A renormalized lower bound for a spin-½ chain with YXY, XZ and ZX terms

Each site n ∈ ℤ has a spin ½, with Pauli matrices Xₙ, Yₙ, Zₙ, and

H = Σₙ [YₙXₙ₊₁Yₙ₊₂ + 2 (XₙZₙ₊₁ + ZₙXₙ₊₁)].

Bound the ground-state energy per site, e, by consistent marginals that a matrix-product tensor compresses.

Bounds are rounded outwards (lower ones down, upper ones up). Gaps come from the printed numbers.

Take the matrix-product state with A(↑) = [[3, −4], [4, −2]] and A(↓) = [[8, 2], [−2, −2]]. On the entries 11, 12, 22 of a symmetric M, its transfer map M → ΣAMAᵀ is [[73, 8, 20], [−4, −42, 4], [20, −8, 8]], with leading eigenvalue 78.54. Contracting with the left and right fixed points [[0.777, 0.018], [0.018, 0.223]] and [[0.777, −0.018], [−0.018, 0.223]] (shown rounded) gives ⟨YₙXₙ₊₁Yₙ₊₂⟩ = −0.17583, ⟨XₙZₙ₊₁⟩ = −0.61974 and ⟨ZₙXₙ₊₁⟩ = −0.61974, so e ≤ −2.6547. Bond dimension χ = 48 gives e ≤ −2.7205. The best product state found has −2.0000, which puts the correlation energy at about 0.7205. Gaps to −2.7205, in brackets below, are fractions of that.

Minimizing the energy over density matrices of a window whose left and right marginals agree gives e ≥ −3.206 on 3 sites (67%), −2.922 on 4 (28%), −2.773 on 5 (7.3%), −2.764 on 6 (6.0%) and −2.731 on 7 (1.5%), the last in 4 s.

Beyond six sites, keep only ω = (1⊗W⊗1)ρ(1⊗W⊗1)ᵀ, of side 4χ², where W sends the inner spins to the product of their matrices: ↑↑ → [[−7, −4], [4, −12]], ↑↓ → [[32, 14], [36, 12]], ↓↑ → [[32, −36], [−14, 12]], ↓↓ → [[60, 12], [−12, 0]], and so on. If R and L multiply in one more spin's matrix on the right and on the left, the next length's ω′ ⪰ 0 has tr_right ω′ = (1⊗R)ω(1⊗R)ᵀ and tr_left ω′ = (L⊗1)ω(L⊗1)ᵀ. The true state meets all these conditions whatever the tensor, so each entry below is a lower bound on e. A column ends when it stalls, closes the gap or grows costly.

sites | side of ρ | the tensor above | a χ = 3 tensor with energy −2.7138 | a χ = 4 tensor with energy −2.7160
8 | 256 | −2.734 (1.9%), 0.3 s | −2.731 (1.5%), 0.9 s | −2.731 (1.5%), 5 s
12 | 4096 | −2.7299 (1.3%), 0.3 s | −2.7237 (0.44%), 2 s | −2.7224 (0.26%), 18 s
16 | 65536 | −2.7295 (1.2%), 0.7 s | −2.7232 (0.37%), 3 s | −2.7217 (0.17%), 35 s
24 | 2²⁴ | −2.7295 (1.2%), 1 s | −2.7231 (0.36%), 5 s | −2.7217 (0.17%), 64 s
32 | 2³² | not run | −2.7231 (0.36%), 9 s | not run

Compression leaves a gap of 0.0012 at best in this table, 8.8 times smaller than the 0.0105 of seven full sites. A random χ = 2 tensor gives −2.752 (4.4%) on 12 sites. Altogether −2.7217 ≤ e ≤ −2.7205. The lower bound comes from the table's entry for 24 sites and χ = 4, and the upper from the state with χ = 48, by separate certificates that are not printed.

uncertified mean | optimum on 24 sites, χ = 4 | a trial state of large χ
YₙXₙ₊₁Yₙ₊₂ | −0.2506 | −0.2504
XₙZₙ₊₁ | −0.6178 | −0.6175
ZₙXₙ₊₁ | −0.6178 | −0.6175